Contact forces on a line: energy bounds for AABBC with masses 1 : 2 : 4

Particles on a continuous line, at zero total momentum, have H = Σpᵢ²/2mᵢ − Σgᵢⱼ δ(xᵢ − xⱼ), with ħ = 1, masses m_A = 1, m_B = 2 and m_C = 4, and couplings g_AA = 1, g_AB = 2, g_AC = 0, g_BB = −1 and g_BC = 2. Like particles are bosons. Bound the bottom E of the spectrum of AABBC, and test its stability.

Bounds given as decimals are rounded outwards (lower ones down, upper ones up), and decimal values of ε down. Percentages come from the printed numbers.

Pairs. If the kinetic energy is shared out as Σaᵢⱼpᵢⱼ², with pᵢⱼ conjugate to xᵢ − xⱼ, each attractive pair contributes at least −g²/4a. With μ the reduced mass, the naive a = 1/(8μ) drops the pairs' overall motion, and Hall and Post's a = (mᵢ + mⱼ)/(2μΣm) does not. Their optimized version also mixes spectators' momenta into each pᵢⱼ (particles are numbered alphabetically). Percentages are gaps to the best upper bound, relative to its size.
The attractive pairs AA, AB and BC get a = (1/4, 3/16, 3/32) and E ≥ −1 + 4 × (−16/3) + 2 × (−32/3) = −131/3 (221%), or a = (1/5, 9/40, 9/40) and E ≥ −5/4 + 4 × (−40/9) + 2 × (−40/9) = −335/12 (105%). With p₁₂ = (p₁ − p₂)/2, p₁₃ = (p₁ − p₃)/2 − (77/402)p₂ − (55/402)p₄ − (47/201)p₅ and p₃₅ = (p₃ − p₅)/2 − (2/103)(p₁ + p₂) − (43/206)p₄, the shares can be a = (0.2302, 0.4018, 0.2859), rounded down, and E ≥ −18.04 (33%).

Orderings. Cut space into the orderings of the particles, and split each contact's g into shares y and y′ for the two orderings that meet there. In one ordering, give the particles numbers u that step up by y from left to right. Completing the squares |∂ᵢΨ + 2mᵢuᵢΨ|², with Σmu shifted to 0, absorbs those shares and leaves the energy ε = −2[Σmu² − (Σmu)²/Σm], so E ≥ min ε. One choice is y = g/2. Another is Barta's, 2mᵢuᵢ = −∂ᵢ ln ψ for ψ = exp(−Σκᵢⱼ|xᵢ − xⱼ|) with κ = μg, and then ε is ψ's local energy. Mirror images are counted together.
Here κ = 1/2 (AA), 4/3 (AB), 0 (AC), −1 (BB) and 8/3 (BC).
ordering | ε for y = g/2 | 2mu from ψ | its ε
AABBC | −181/20 | −19/6, −13/6, 1, −1, 16/3 | −137/12
AABCB | −489/20 | −19/6, −13/6, 1, 0, 13/3 | −443/36
AACBB | −17/4 | −19/6, −13/6, −16/3, 19/3, 13/3 | −923/36
ABABC | −204/5 | −19/6, −5/3, 1/2, −1, 16/3 | −347/36
ABACB | −76/5 | −19/6, −5/3, 1/2, 0, 13/3 | −379/36
ABBAC | −109/20 | −19/6, −5/3, −11/3, 19/6, 16/3 | −635/36
ABBCA | −109/20 | −19/6, −5/3, −11/3, 16/3, 19/6 | −635/36
ABCAB | −76/5 | −19/6, −5/3, 0, 1/2, 13/3 | −379/36
ABCBA | −24 | −19/6, −5/3, 0, 5/3, 19/6 | −137/12
ACABB | −16/5 | −19/6, −16/3, −13/6, 19/3, 13/3 | −923/36
ACBAB | −28 | −19/6, −16/3, 11/3, 1/2, 13/3 | −67/4
BAABC | −741/20 | −13/3, −1/2, 1/2, −1, 16/3 | −35/4
BAACB | −261/20 | −13/3, −1/2, 1/2, 0, 13/3 | −347/36
BABAC | −28 | −13/3, −1/2, −11/3, 19/6, 16/3 | −67/4
BACAB | −8 | −13/3, −1/2, 0, 1/2, 13/3 | −347/36
BBAAC | −149/20 | −13/3, −19/3, 13/6, 19/6, 16/3 | −923/36
Halving is limited by ABABC, where u = (0, 1, 2, 3, 4) and E ≥ −2[88 − 26²/10] = −204/5 (200%). Barta's choice is limited by AACBB, and gives E ≥ −923/36 (89%).

Best shares. Maximizing min ε, with y + y′ ≥ g at each contact, is a convex problem, whose solution is rounded here. The last column compares its multipliers with the orderings' probabilities in the best one-term trial state, each rounded so that they add up to 1.
ordering | y | ε | probability
AABBC | 0.5, 1.4, −0.5, 1.07 | −13.93 | 0.068 / 0.077
AABCB | 0.5, 1.02, 0.35, 0.93 | −13.84 | 0.092 / 0.095
AACBB | 0.5, 0.34, 1.65, −0.5 | −13.92 | 0.075 / 0.053
ABABC | 1.21, 0.6, −0.02, 0.87 | −13.75 | 0.063 / 0.077
ABACB | 0.98, 0.98, −0.18, 1.13 | −13.90 | 0.084 / 0.095
ABBAC | 1.38, −0.5, 2.02, −0.67 | −13.92 | 0.055 / 0.050
ABBCA | 1.31, −0.5, 1.38, 0.67 | −13.91 | 0.103 / 0.092
ABCAB | 0.85, 0.85, 0.18, 0.98 | −13.96 | 0.086 / 0.094
ABCBA | 1.02, 0.62, 0.62, 1.02 | −13.84 | 0.065 / 0.069
ACABB | 0.67, −0.34, 2.04, −0.5 | −13.87 | 0.051 / 0.035
ACBAB | 0.73, 1.15, −0.04, 0.69 | −13.90 | 0.070 / 0.062
BAABC | 0.79, 0.5, 0.18, 0.75 | −14.01 | 0.042 / 0.052
BAACB | 1.02, 0.5, −0.16, 1.25 | −13.90 | 0.054 / 0.064
BABAC | 0.62, 0.1, 1.82, −0.73 | −13.92 | 0.038 / 0.034
BACAB | 1.15, 0.16, 0.16, 1.15 | −13.84 | 0.026 / 0.032
BBAAC | −0.5, 1.9, 0.5, −0.67 | −13.82 | 0.028 / 0.019
So E ≥ −14.01, and with six decimals in y, E ≥ −13.89 (2.2%, 0.1 s).

Upper bounds. The state exp(−Σ c × gap between neighbours) is continuous if each rate c depends only on the two groups that the gap separates, and an ordering then has weight Π1/c, as does its mirror image.
Barta's ψ has c = 19/6 (A|ABBC), 13/3 (B|AABC), 16/3 (C|AABB), 16/3 (AA|BBC), 29/6 (AB|ABC), 17/2 (AC|ABB), 32/3 (BB|AAC) and 13/3 (BC|AAB), and the weighted mean of its ε gives E ≤ −13.13. Rates (3.1, 4.6, 5.7, 5.4, 5.4, 8.1, 9.6, 5.3) give −13.46, and a sum of six such terms gives −13.59 (8.4 s).

Result. The same method bounds the fragments, whose energies are the break-up thresholds. For the whole cluster, −13.89 ≤ E ≤ −13.59. The thresholds obey E(ABBC) ≥ −8.36, E(AABB) ≥ −7.07, E(AABC) ≥ −6.73 and E(AAB) + E(BC) ≥ −6.29, and the rest are no lower than the last, so AABBC is stable by at least 5.2.